# A lower bound from local energies: 5 electrons in 4 orbitals of the phenoxy radical

The phenoxy radical (C₆H₅O, SMILES [O]c1ccccc1, with its heavy atoms numbered from the left). It lies in the yz plane. Bond lengths in Å: O–C2 1.24. We keep 5 electrons in 4 atom-centred combinations of ROHF/6-31G orbitals of the doublet, and freeze the other 44. They are 1 = py(O), 2 = sp(O→C2), 3 = sp(C2→O), 4 = px(O). Only the Coulomb integrals (pp|qq) and the larger exchange integrals (pq|pq) are kept, and the mean field of the others is included in h.

H = Σ h_pq E_pq + ½ Σ (pq|rs) (E_pq E_rs − δ_qr E_ps), where E_pq = a†_p↑ a_q↑ + a†_p↓ a_q↓. It is defined by these rounded integrals, in units of 5 millihartree, with h_pq = h_qp and (pq|rs) = (qp|rs) = (rs|pq). Any others are zero.
h11 = −617, h22 = −734, h33 = −468, h44 = −492, h23 = −138
(11|11) = 153, (11|22) = 160, (11|33) = 92, (11|44) = 106, (22|22) = 225, (22|33) = 120, (22|44) = 121, (33|33) = 161, (33|44) = 79, (44|44) = 94
(12|12) = 18, (14|14) = 5, (24|24) = 11

Proved bounds are rounded outwards, and the gaps between them come from the printed numbers. Means, estimates and other approximate numbers below are rounded one at a time, so a list of them can miss its exact total in the last digit, and one that shows as zero may just be small. The bounds and gains that are used to compare choices come from unrounded coefficients, so a proof with rounded ones can differ from them. Choices that are combined are tuned again together, so their gains do not simply add.

The aim is to bound the lowest energy E with three up and two down electrons from below, using only a guess at the sizes of the ground state's amplitudes.

## A trial state

For an upper bound use a Gutzwiller state ψ. Start from the determinant with these molecular orbitals, given as unnormalized combinations of orbitals 1 to 4:
two electrons in each of (1, 0, 0, 0) and (0, 5, 4, 0)
one up electron in (0, 0, 0, 1)
Expand it in occupations of the original orbitals, and multiply each term by g_p for every doubly occupied p, with g = (1, 0.9, 0.9, 1).
Let z1 be the number of electrons in orbital 1 minus one, m1 its up electrons minus its down electrons, and so on. Summing exactly over the determinants of ψ gives, after rounding,
⟨z⟩ ≈ (1.00, 0.20, −0.20, 0.00)
⟨z²⟩ ≈ (1.00, 0.47, 0.47, 0.00)
The off-diagonal elements of h contribute −269.14 to its energy and the rest of H −1748.78, both rounded up, so E ≤ −2017.92.

## One square for each pair of determinants

Choose any positive number u_I for each determinant I. If H connects I and J by the element t, take the vector v = u_J |I⟩ ± u_I |J⟩, with the sign of t. The nonnegative operator |t| v v†/(u_I u_J) has that same element, and has |t| u_J/u_I and |t| u_I/u_J on its diagonal. Subtracting one of these for every such pair leaves a diagonal operator, with the values
e_I = H_II − Σ_J |H_IJ| u_J/u_I, summed over J ≠ I.
So E is at least the lowest of these local energies, which is Barta's inequality. The off-diagonal elements of H are the h_pq, for an electron that moves between p and q, and the exchange integrals (pq|pq), for two opposite spins that change places or a pair that moves. Measure the local energies from −1779, the lowest H_II, and write a determinant by what each orbital holds.

Taking every u = 1 gives Gershgorin's bound.

The lowest local energies are those of these determinants, and of any with the same sum:
|↑202⟩: 0 − 2·138 = −276
|220↑⟩: 5 − 2·138 = −271
|2↑↓↑⟩: 6 − 2·138 = −270
So E ≥ −1779 − 276 = −2055. The mean local energy, weighted by u², is about −106.88.
That mean is the energy of u itself when the signs are ignored, so no choice of u can give a bound above it.

## Improving the guess

Raising u for a determinant raises its own local energy and lowers its neighbours'. So u should grow where the local energy is lowest. Take u to be a product of factors g^f, like a Jastrow factor, where each f is a simple function of the occupations. These are the families to try:
- each orbital's charge: z1, z2, z3, z4
- Gutzwiller factors: z1², z2², z3², z4²
- each orbital's spin: m1, m2, m3, m4
- spins across the strong hops: m2 m3
- charges across the strong hops: z2 z3
- both ends of a strong hop charged: z2² z3²
- other pairs of charges: z1 z2, z1 z3, z1 z4, z2 z4
- other coupled spins: m1 m2, m1 m4, m2 m4
A family is promising if it accounts for much of the variation in the local energy. So each round shows the share of its variance, weighted by u², that a least-squares fit gains from the family. But the bound depends only on the lowest local energies, so a family helps only if it tells those determinants from their neighbours. The last column is the lowest local energy with that family added, when all the g are tuned to make it highest (computed, not proved). We take the best by that column, for up to four rounds. After each choice we tune the g with a preference for values near 1, round them, and then adjust them in steps of 0.01 to raise the bound. That preference, as well as the rounding, can leave the bound below the value in the table.

## Round 1

| family | share of the variance | lowest local energy |
| --- | --- | --- |
| each orbital's charge | 45% | −270.1 |
| Gutzwiller factors | 12% | −273.0 |
| each orbital's spin | 12% | −276.0 |
| spins across the strong hops | 41% | −273.1 |
| charges across the strong hops | 32% | −273.0 |
| both ends of a strong hop charged | 1% | −273.0 |
| other pairs of charges | 38% | −270.0 |
| other coupled spins | 6% | −276.0 |

Take other pairs of charges. Tuning, rounding and adjusting the g gives
u = 1.01^(z1 z2) · 1.03^(z2 z4)

The lowest local energies are those of these determinants, and of any with the same sum, where the ratios are shown rounded:
|220↑⟩: 5 − 276·0.9901 ≈ −268.27
|2↑↓↑⟩: 6 − 138·1.0100 − 138·0.9901 ≈ −270.01
|2↓↑↑⟩: 17 − 138·1.0100 − 138·0.9901 − 11·1.0000 ≈ −270.01
So E ≥ −1779 − 270.02 = −2049.02. The mean local energy, weighted by u², is about −108.22.

## Round 2

| family | share of the variance | lowest local energy |
| --- | --- | --- |
| each orbital's charge | 23% | −270.0 |
| Gutzwiller factors | 19% | −242.1 |
| each orbital's spin | 11% | −264.9 |
| spins across the strong hops | 36% | −242.1 |
| charges across the strong hops | 11% | −242.1 |
| both ends of a strong hop charged | 0% | −242.1 |
| other coupled spins | 12% | −270.0 |

Take Gutzwiller factors. Tuning, rounding and adjusting the g gives
u = 2.44^(z1 z2) · 1.92^(z1 z3) · 1.3^(z2 z4) · 0.93^(z2²) · 0.94^(z3²)

The lowest local energies are those of these determinants, and of any with the same sum, where the ratios are shown rounded:
|↑202⟩: 0 − 276·0.87993 ≈ −242.86
|220↑⟩: 5 − 276·0.90012 ≈ −243.43
|2↑↓↑⟩: 6 − 138·1.11096 − 138·0.68790 ≈ −242.24
So E ≥ −1779 − 243.44 = −2022.44. The mean local energy, weighted by u², is about −122.68.

## Round 3

| family | share of the variance | lowest local energy |
| --- | --- | --- |
| each orbital's charge | 19% | −242.1 |
| each orbital's spin | 24% | −239.4 |
| spins across the strong hops | 42% | −242.1 |
| charges across the strong hops | 19% | −242.1 |
| both ends of a strong hop charged | 4% | −242.1 |
| other coupled spins | 7% | −242.1 |

Take each orbital's spin. Tuning, rounding and adjusting the g gives
u = 2.45^(z1 z2) · 1.93^(z1 z3) · 1.3^(z2 z4) · 0.94^(z2²) · 0.94^(z3²) · 0.69^(m2) · 0.68^(m3) · 2.12^(m4)

The lowest local energies are those of these determinants, and of any with the same sum, where the ratios are shown rounded:
|↑202⟩: 0 − 138·0.8834 − 138·0.8579 ≈ −240.30
|220↑⟩: 5 − 138·0.90464 − 138·0.87861 ≈ −241.09
|2↑↓↑⟩: 6 − 138·1.1054 − 138·0.6860 ≈ −241.21
So E ≥ −1779 − 241.22 = −2020.22. The mean local energy, weighted by u², is about −149.76.

## Round 4

| family | share of the variance | lowest local energy |
| --- | --- | --- |
| each orbital's charge | 12% | −239.4 |
| spins across the strong hops | 7% | −239.4 |
| charges across the strong hops | 12% | −239.4 |
| both ends of a strong hop charged | 5% | −239.4 |
| other coupled spins | 7% | −239.4 |

None of these beats the previous table's best by more than 2 millihartree, so stop.

## Where the slack is

The bound is about 2.30 below the upper bound. In ψ the squares account for 1.06 of that, and local energies above the lowest for 1.24. A perfect u would give about −2018.35 (computed, not proved), which is the lowest energy if every off-diagonal element of H is made negative. That is E itself, to these digits, so the fermions' signs cost nothing here.

## Result

So −2020.22 ≤ E ≤ −2017.92 is proved for this Hamiltonian. The window is 2.30 wide (about 12 millihartree). Diagonalizing in floating point gives E ≈ −2018.35, which isn't part of the proof.

# The same method for 5 electrons in 4 orbitals of the phenoxy radical with its O–C2 bond stretched to 1.45 Å

The phenoxy radical (C₆H₅O, SMILES [O]c1ccccc1, with its heavy atoms numbered from the left), with its O–C2 bond stretched from 1.24 to 1.45 Å. It lies in the yz plane. We keep 5 electrons in 4 atom-centred combinations of ROHF/6-31G orbitals of the doublet, and freeze the other 44. They are 1 = py(O), 2 = sp(O→C2), 3 = sp(C2→O), 4 = px(O). Only the Coulomb integrals (pp|qq) and the larger exchange integrals (pq|pq) are kept, and the mean field of the others is included in h.

H = Σ h_pq E_pq + ½ Σ (pq|rs) (E_pq E_rs − δ_qr E_ps), where E_pq = a†_p↑ a_q↑ + a†_p↓ a_q↓. It is defined by these rounded integrals, in units of 5 millihartree, with h_pq = h_qp and (pq|rs) = (qp|rs) = (rs|pq). Any others are zero.
h11 = −635, h22 = −718, h33 = −440, h44 = −611, h23 = −90
(11|11) = 155, (11|22) = 154, (11|33) = 82, (11|44) = 134, (22|22) = 203, (22|33) = 103, (22|44) = 148, (33|33) = 157, (33|44) = 80, (44|44) = 144
(12|12) = 14, (14|14) = 7, (24|24) = 13

The aim is to bound the lowest energy E with three up and two down electrons from below, using only a guess at the sizes of the ground state's amplitudes.

## A trial state

For an upper bound use a Gutzwiller state ψ. Start from the determinant with these molecular orbitals, given as unnormalized combinations of orbitals 1 to 4:
two electrons in each of (1, 0, 0, 0) and (0, 4, 3, 0)
one up electron in (0, 0, 0, 1)
Expand it in occupations of the original orbitals, and multiply each term by g_p for every doubly occupied p, with g = (1, 0.8, 0.8, 1).
Summing exactly over the determinants of ψ gives, after rounding,
⟨z⟩ ≈ (1.00, 0.22, −0.22, 0.00)
⟨z²⟩ ≈ (1.00, 0.43, 0.43, 0.00)
The off-diagonal elements of h contribute −171.537 to its energy and the rest of H −1821.648, both rounded up, so E ≤ −1993.18.

## One square for each pair of determinants

The off-diagonal elements of H are the h_pq, for an electron that moves between p and q, and the exchange integrals (pq|pq), for two opposite spins that change places or a pair that moves. Measure the local energies from −1847, the lowest H_II, and write a determinant by what each orbital holds.

Taking every u = 1 gives Gershgorin's bound.

The lowest local energies are those of these determinants, and of any with the same sum:
|2↑↓↑⟩: 0 − 2·90 = −180
|↑↑↓2⟩: 5 − 2·90 = −175
|2↓↑↑⟩: 13 − 2·90 − 13 = −180
So E ≥ −1847 − 180 = −2027. The mean local energy, weighted by u², is about −56.79.

## Improving the guess

Take u to be a product of factors g^f, like a Jastrow factor, where each f is a simple function of the occupations. These are the families to try:
- each orbital's charge: z1, z2, z3, z4
- Gutzwiller factors: z1², z2², z3², z4²
- each orbital's spin: m1, m2, m3, m4
- spins across the strong hops: m2 m3
- charges across the strong hops: z2 z3
- both ends of a strong hop charged: z2² z3²
- other pairs of charges: z1 z2, z1 z3, z1 z4, z2 z4
- other coupled spins: m1 m2, m1 m4, m2 m4
The last column is the lowest local energy with that family added, when all the g are tuned to make it highest (computed, not proved).

## Round 1

| family | share of the variance | lowest local energy |
| --- | --- | --- |
| each orbital's charge | 51% | −180.0 |
| Gutzwiller factors | 26% | −170.3 |
| each orbital's spin | 8% | −174.1 |
| spins across the strong hops | 35% | −170.3 |
| charges across the strong hops | 26% | −170.3 |
| both ends of a strong hop charged | 4% | −170.3 |
| other pairs of charges | 34% | −180.0 |
| other coupled spins | 4% | −180.0 |

Take Gutzwiller factors. Tuning, rounding and adjusting the g gives
u = 0.98^(z2²) · 0.97^(z3²)

The lowest local energies are those of these determinants, and of any with the same sum, where the ratios are shown rounded:
|2↑↓↑⟩: 0 − 180·0.9506 ≈ −171.11
|2↓↑↑⟩: 13 − 180·0.9506 − 13·1.0000 ≈ −171.11
|220↑⟩: 20 − 180·1.05197 ≈ −169.35
So E ≥ −1847 − 171.11 = −2018.11. The mean local energy, weighted by u², is about −58.08.

## Round 2

| family | share of the variance | lowest local energy |
| --- | --- | --- |
| each orbital's charge | 37% | −150.1 |
| each orbital's spin | 15% | −167.2 |
| spins across the strong hops | 26% | −170.3 |
| charges across the strong hops | 41% | −170.3 |
| both ends of a strong hop charged | 4% | −170.3 |
| other pairs of charges | 39% | −150.0 |
| other coupled spins | 6% | −170.3 |

Take other pairs of charges. Tuning, rounding and adjusting the g gives
u = 0.95^(z2²) · 0.85^(z3²) · 2.18^(z1 z2) · 1.67^(z1 z3) · 1.07^(z1 z4) · 1.29^(z2 z4)

The lowest local energies are those of these determinants, and of any with the same sum, where the ratios are shown rounded:
|2↑↓↑⟩: 0 − 90·1.0541 − 90·0.6186 ≈ −150.54
|220↑⟩: 20 − 180·0.94867 ≈ −150.76
|↑202⟩: 22 − 180·0.96 ≈ −150.80
So E ≥ −1847 − 150.8 = −1997.8. The mean local energy, weighted by u², is about −72.40.

## Round 3

| family | share of the variance | lowest local energy |
| --- | --- | --- |
| each orbital's charge | 25% | −150.0 |
| each orbital's spin | 21% | −146.8 |
| spins across the strong hops | 36% | −150.0 |
| charges across the strong hops | 25% | −150.0 |
| both ends of a strong hop charged | 6% | −150.0 |
| other coupled spins | 6% | −150.0 |

Take each orbital's spin. Tuning, rounding and adjusting the g gives
u = 0.97^(z2²) · 0.84^(z3²) · 2.18^(z1 z2) · 1.66^(z1 z3) · 1.11^(z1 z4) · 1.3^(z2 z4) · 1.02^(m1) · 0.69^(m2) · 0.67^(m3) · 2.15^(m4)

The lowest local energies are those of these determinants, and of any with the same sum, where the ratios are shown rounded:
|220↑⟩: 20 − 90·0.9624 − 90·0.9075 ≈ −148.29
|↑202⟩: 22 − 90·0.972 − 90·0.917 ≈ −148.01
|202↑⟩: 147 − 90·1.6599 − 90·1.5650 − 14·0.3629 ≈ −148.32
So E ≥ −1847 − 148.33 = −1995.33. The mean local energy, weighted by u², is about −88.48.

## Round 4

| family | share of the variance | lowest local energy |
| --- | --- | --- |
| each orbital's charge | 16% | −146.7 |
| spins across the strong hops | 6% | −146.7 |
| charges across the strong hops | 16% | −146.7 |
| both ends of a strong hop charged | 6% | −146.8 |
| other coupled spins | 6% | −146.7 |

None of these beats the previous table's best by more than 2 millihartree, so stop.

## Where the slack is

The bound is about 2.15 below the upper bound. In ψ the squares account for 1.02 of that, and local energies above the lowest for 1.13. A perfect u would give about −1993.72 (computed, not proved), which is the lowest energy if every off-diagonal element of H is made negative. That is E itself, to these digits, so the fermions' signs cost nothing here.

## Result

So −1995.33 ≤ E ≤ −1993.18 is proved for this Hamiltonian. The window is 2.15 wide (about 11 millihartree). Diagonalizing in floating point gives E ≈ −1993.72, which isn't part of the proof.

# The same method for 5 electrons in 4 orbitals of the phenoxy radical with its O–C2 bond stretched to 3.15 Å

The phenoxy radical (C₆H₅O, SMILES [O]c1ccccc1, with its heavy atoms numbered from the left), with its O–C2 bond stretched from 1.24 to 3.15 Å. It lies in the yz plane. We keep 5 electrons in 4 atom-centred combinations of ROHF/6-31G orbitals of the doublet, and freeze the other 44. They are 1 = py(O), 2 = p(O→C2), 3 = p(C2→O), 4 = px(O). Only the Coulomb integrals (pp|qq) and the larger exchange integrals (pq|pq) are kept, and the mean field of the others is included in h.

H = Σ h_pq E_pq + ½ Σ (pq|rs) (E_pq E_rs − δ_qr E_ps), where E_pq = a†_p↑ a_q↑ + a†_p↓ a_q↓. It is defined by these rounded integrals, in units of 5 millihartree, with h_pq = h_qp and (pq|rs) = (qp|rs) = (rs|pq). Any others are zero.
h11 = −588, h22 = −556, h33 = −219, h44 = −596, h23 = −15
(11|11) = 156, (11|22) = 133, (11|33) = 38, (11|44) = 143, (22|22) = 139, (22|33) = 43, (22|44) = 135, (33|33) = 125, (33|44) = 38, (44|44) = 162
(12|12) = 7, (14|14) = 8, (24|24) = 7

The aim is to bound the lowest energy E with three up and two down electrons from below, using only a guess at the sizes of the ground state's amplitudes.

## A trial state

For an upper bound use a Gutzwiller state ψ. Start from the determinant with these molecular orbitals, given as unnormalized combinations of orbitals 1 to 4:
two electrons in each of (1, 0, 0, 0) and (0, 5, 3, 0)
one up electron in (0, 0, 0, 1)
Expand it in occupations of the original orbitals, and multiply each term by g_p for every doubly occupied p, with g = (1, 0.4, 0.3, 1).
Summing exactly over the determinants of ψ gives, after rounding,
⟨z⟩ ≈ (1.00, 0.17, −0.17, 0.00)
⟨z²⟩ ≈ (1.00, 0.19, 0.19, 0.00)
The off-diagonal elements of h contribute −20.509 to its energy and the rest of H −1557.265, both rounded up, so E ≤ −1577.77.

## One square for each pair of determinants

The off-diagonal elements of H are the h_pq, for an electron that moves between p and q, and the exchange integrals (pq|pq), for two opposite spins that change places or a pair that moves. Measure the local energies from −1569, the lowest H_II, and write a determinant by what each orbital holds.

Taking every u = 1 gives Gershgorin's bound.

The lowest local energies are those of these determinants, and of any with the same sum:
|2↑↓↑⟩: 0 − 2·15 = −30
|2↓↑↑⟩: 7 − 2·15 − 7 = −30
|20↑2⟩: 8 − 15 − 2·7 = −21
So E ≥ −1569 − 30 = −1599. The mean local energy, weighted by u², is about 49.83.

## Improving the guess

Take u to be a product of factors g^f, like a Jastrow factor, where each f is a simple function of the occupations. These are the families to try:
- each orbital's charge: z1, z2, z3, z4
- Gutzwiller factors: z1², z2², z3², z4²
- each orbital's spin: m1, m2, m3, m4
- spins across the strong hops: m2 m3
- charges across the strong hops: z2 z3
- both ends of a strong hop charged: z2² z3²
- other pairs of charges: z1 z2, z1 z3, z1 z4, z2 z4
- other coupled spins: m1 m2, m1 m4, m2 m4
The last column is the lowest local energy with that family added, when all the g are tuned to make it highest (computed, not proved).

## Round 1

| family | share of the variance | lowest local energy |
| --- | --- | --- |
| each orbital's charge | 65% | −30.0 |
| Gutzwiller factors | 66% | −16.3 |
| each orbital's spin | 7% | −27.3 |
| spins across the strong hops | 6% | −21.0 |
| charges across the strong hops | 8% | −21.0 |
| both ends of a strong hop charged | 17% | −21.0 |
| other pairs of charges | 24% | −30.0 |
| other coupled spins | 0% | −30.0 |

Take Gutzwiller factors. Tuning, rounding and adjusting the g gives
u = 0.89^(z2²) · 0.61^(z3²)

The lowest local energies are those of these determinants, and of any with the same sum, where the ratios are shown rounded:
|2↑↓↑⟩: 0 − 30·0.543 ≈ −16.29
|2↓↑↑⟩: 7 − 30·0.543 − 7·1.000 ≈ −16.29
|20↑2⟩: 8 − 14·1.000 − 15·0.685 ≈ −16.28
So E ≥ −1569 − 16.29 = −1585.29. The mean local energy, weighted by u², is about 23.46.

## Round 2

| family | share of the variance | lowest local energy |
| --- | --- | --- |
| each orbital's charge | 32% | −11.8 |
| each orbital's spin | 1% | −14.7 |
| spins across the strong hops | 1% | −16.3 |
| charges across the strong hops | 21% | −16.3 |
| both ends of a strong hop charged | 2% | −16.3 |
| other pairs of charges | 29% | −11.8 |
| other coupled spins | 0% | −16.3 |

Take other pairs of charges. Tuning, rounding and adjusting the g gives
u = 1.07^(z2²) · 0.33^(z3²) · 1.29^(z1 z2) · 0.77^(z1 z3) · 2.03^(z1 z4) · 1.63^(z2 z4)

The lowest local energies are those of these determinants, and of any with the same sum, where the ratios are shown rounded:
|2↑↓↑⟩: 0 − 15·0.59156 − 15·0.21077 ≈ −12.03
|2↓↑↑⟩: 7 − 15·0.59156 − 7·1.00000 − 15·0.21077 ≈ −12.03
|20↑2⟩: 8 − 15·0.842 − 7·0.645 − 7·0.404 ≈ −11.97
So E ≥ −1569 − 12.04 = −1581.04. The mean local energy, weighted by u², is about 3.97.

## Round 3

| family | share of the variance | lowest local energy |
| --- | --- | --- |
| each orbital's charge | 14% | −11.7 |
| each orbital's spin | 1% | −10.3 |
| spins across the strong hops | 2% | −11.8 |
| charges across the strong hops | 14% | −11.7 |
| both ends of a strong hop charged | 1% | −11.8 |
| other coupled spins | 0% | −11.8 |

Take each orbital's spin. Tuning, rounding and adjusting the g gives
u = 1.22^(z2²) · 0.3^(z3²) · 1.24^(z1 z2) · 0.74^(z1 z3) · 2.15^(z1 z4) · 1.62^(z2 z4) · 1.27^(m1) · 0.84^(m2) · 0.71^(m3) · 1.33^(m4)

The lowest local energies are those of these determinants, and of any with the same sum, where the ratios are shown rounded:
|↑↓↑2⟩: 7 − 15·0.7015 − 15·0.2673 − 7·0.4375 ≈ −10.59
|2↓↑↑⟩: 7 − 15·0.726 − 15·0.258 − 7·0.399 ≈ −10.55
|220↑⟩: 39 − 15·1.929 − 15·1.378 ≈ −10.61
So E ≥ −1569 − 10.61 = −1579.61. The mean local energy, weighted by u², is about 5.30.

## Round 4

| family | share of the variance | lowest local energy |
| --- | --- | --- |
| each orbital's charge | 13% | −10.3 |
| spins across the strong hops | 0% | −10.3 |
| charges across the strong hops | 13% | −10.3 |
| both ends of a strong hop charged | 0% | −10.3 |
| other coupled spins | 0% | −10.3 |

None of these beats the previous table's best by more than 2 millihartree, so stop.

## Where the slack is

The bound is about 1.84 below the upper bound. In ψ the squares account for 1.73 of that, and local energies above the lowest for 0.11. A perfect u would give about −1579.28 (computed, not proved), which is the lowest energy if every off-diagonal element of H is made negative. That is E itself, to these digits, so the fermions' signs cost nothing here.

## Result

So −1579.61 ≤ E ≤ −1577.77 is proved for this Hamiltonian. The window is 1.84 wide (about 9.2 millihartree). Diagonalizing in floating point gives E ≈ −1579.28, which isn't part of the proof.